The order of the low levels of He₄⁶⁺ (cis chain, R = 1.25 bohr)

Two electrons move in the continuum around fixed nuclei: He(1), He(2), He(3) and He(4) form a chain with bonds R, bond angles of 120° and a dihedral angle of 0°, where R = 1.25. In atomic units Ĥ = h₁ + h₂ + 1/r₁₂, with h = −∇²/2 − 2/r_He(1) − 2/r_He(2) − 2/r_He(3) − 2/r_He(4). Energies omit the nuclear repulsion, 3·4/1.25 + 2·4/2.165 + 4/2.5 ≈ 14.895. The point group is C2v, with He(1) at (0, −1.25, 0.54), He(2) at (0, −0.63, −0.54), He(3) at (0, 0.63, −0.54) and He(4) at (0, 1.25, 0.54). Levels are numbered 1¹A₁, 2¹A₁, … in each sector. How much of their order can be proved?

Bounds are rounded outwards (lower ones down, upper ones up). Gaps come from the printed numbers.

The states of h below −1.89 are counted by the eigenvalues above 1 of its Birman–Schwinger kernel. Expanding that in 1540 Sturmians, with a bound on the rest, shows that eigenvalue number 21 is at most 0.967, so there are only 20: 8×a₁ + 6×b₂ + 4×b₁ + 2×a₂. Gaussian orbitals |i⟩ approximate those, and 4×a₁ + a₂ + b₁ + 2×b₂ more allow for correlation. Bounds on their residuals prove h ≥ Σ eᵢ|i⟩⟨i| − 1.89(1 − P), where P projects on all 28. These are the main ones used below, with their radius about the centre of charge, their mean inverse distance from each kind of centre (which shows where they sit) and their e:

orbital | √⟨r²⟩ | ⟨1/r_He(1)⟩ | ⟨1/r_He(2)⟩ | e
1a₁ | 1.00 | 0.74 | 1.42 | −6.603
1b₂ | 1.26 | 0.99 | 1.13 | −5.738
2a₁ | 1.41 | 1.13 | 0.84 | −4.991
2b₂ | 1.44 | 1.00 | 1.10 | −4.364
1b₁ | 1.4 | 0.59 | 0.78 | −3.802
3a₁ | 1.5 | 0.73 | 0.75 | −3.640

Without repulsion a configuration has its bare energy, the sum of its e. A state with an electron outside P is only known to lie above −6.603 − 1.89 = −8.493, a ceiling on every bound from these orbitals. Bazley's projection restores part of the repulsion: by Cauchy–Schwarz, 1/r₁₂ is at least the operator that is (Q r₁₂ Q)⁻¹ on a set Q of configurations and 0 elsewhere, so that replacement lowers every level. Here Q holds all 784 products, and the true Ĥ in the same space gives upper bounds (20 s). Each gap is relative to the level's distance below the one-electron ion at −6.600.

level | leading configuration (uncertified) | its bare energy | lower | upper | gap
1¹A₁ | (1a₁)² 94% | −6.603 − 6.603 = −13.206 | −12.281 | −12.231 | 0.89%
1³B₂ | 1a₁ 1b₂ 99% | −6.603 − 5.738 = −12.341 | −11.737 | −11.721 | 0.31%
1¹B₂ | 1a₁ 1b₂ 92% | −6.603 − 5.738 = −12.341 | −11.358 | −11.282 | 1.6%
1³A₁ | 1a₁ 2a₁ 98% | −6.603 − 4.991 = −11.594 | −10.991 | −10.965 | 0.60%
2¹A₁ | 1a₁ 2a₁ 66% | −6.603 − 4.991 = −11.594 | −10.844 | −10.779 | 1.6%
3¹A₁ | (1b₂)² 68% | −5.738 − 5.738 = −11.476 | −10.635 | −10.557 | 2.0%
2³B₂ | 1a₁ 2b₂ 89% | −6.603 − 4.364 = −10.967 | −10.322 | −10.289 | 0.89%
2¹B₂ | 1a₁ 2b₂ 57% | −6.603 − 4.364 = −10.967 | −10.283 | −10.226 | 1.6%
3³B₂ | 1b₂ 2a₁ 89% | −5.738 − 4.991 = −10.729 | −10.129 | −10.097 | 0.92%
1³B₁ | 1a₁ 1b₁ 98% | −6.603 − 3.802 = −10.405 | −9.775 | −9.747 | 0.89%
3¹B₂ | 1b₂ 2a₁ 59% | −5.738 − 4.991 = −10.729 | −9.728 | −9.573 | 5.2%
1¹B₁ | 1a₁ 1b₁ 96% | −6.603 − 3.802 = −10.405 | −9.680 | −9.620 | 2.0%
2³A₁ | 1a₁ 3a₁ 96% | −6.603 − 3.640 = −10.243 | −9.616 | −9.593 | 0.77%
4¹A₁ | 1a₁ 3a₁ 84% | −6.603 − 3.640 = −10.243 | −9.527 | −9.477 | 1.7%
3³A₁ | 1b₂ 2b₂ 96% | −5.738 − 4.364 = −10.102 | −9.515 | −9.480 | 1.2%
5¹A₁ | (2a₁)² 51% | −4.991 − 4.991 = −9.982 | −9.420 | −9.360 | 2.2%

The same calculation puts every other level at −9.128 or above, so exactly 9·1 + 7·3 = 30 states lie lower, counting each level's spin and spatial degeneracy. The proved order is 1¹A₁ < 1³B₂ < 1¹B₂ < 1³A₁ < 2¹A₁ < 3¹A₁ < 2³B₂ < 2¹B₂ < 3³B₂ < 1³B₁ < {3¹B₂, 1¹B₁, 2³A₁} < {4¹A₁, 3³A₁} < 5¹A₁, with chains of overlapping enclosures in braces. Within braces, 1¹B₁ lies below 2³A₁. Repulsion puts 1³B₁ below 3¹B₂, although 1a₁ 1b₁ starts 0.324 above 1b₂ 2a₁.

Separate Temple–Lehmann bounds with correlated Gaussians narrow 1¹A₁ to [−12.2363493, −12.2362540], 1³B₂ to [−11.7223841, −11.7223032], 1¹B₂ to [−11.291328, −11.291137], 2³B₂ to [−10.2950, −10.2926] and 3³B₂ to [−10.1031, −10.1001].

Where one configuration makes up at least half of both a triplet and a singlet of the same symmetry, the best of these enclosures test Hund's rule. The means are those of the pure configuration in each spin:

configuration | levels | ⟨r₁₂⟩ | ⟨1/r₁₂⟩ | singlet − triplet | lower level
1a₁ 1b₂ | 1³B₂, 1¹B₂ | 1.80, 1.14 | 0.631, 1.18 | [0.4309752, 0.4312471] | triplet
1a₁ 2a₁ | 1³A₁, 2¹A₁ | 1.78, 1.50 | 0.639, 0.933 | [0.121, 0.212] | triplet
1a₁ 2b₂ | 2³B₂, 2¹B₂ | 1.66, 1.56 | 0.698, 0.977 | [0.0096, 0.0690] | triplet
1b₂ 2a₁ | 3³B₂, 3¹B₂ | 1.93, 1.52 | 0.613, 0.982 | [0.3721, 0.5301] | triplet
1a₁ 1b₁ | 1³B₁, 1¹B₁ | 1.71, 1.51 | 0.679, 0.847 | [0.067, 0.155] | triplet
1a₁ 3a₁ | 2³A₁, 4¹A₁ | 1.73, 1.62 | 0.673, 0.836 | [0.066, 0.139] | triplet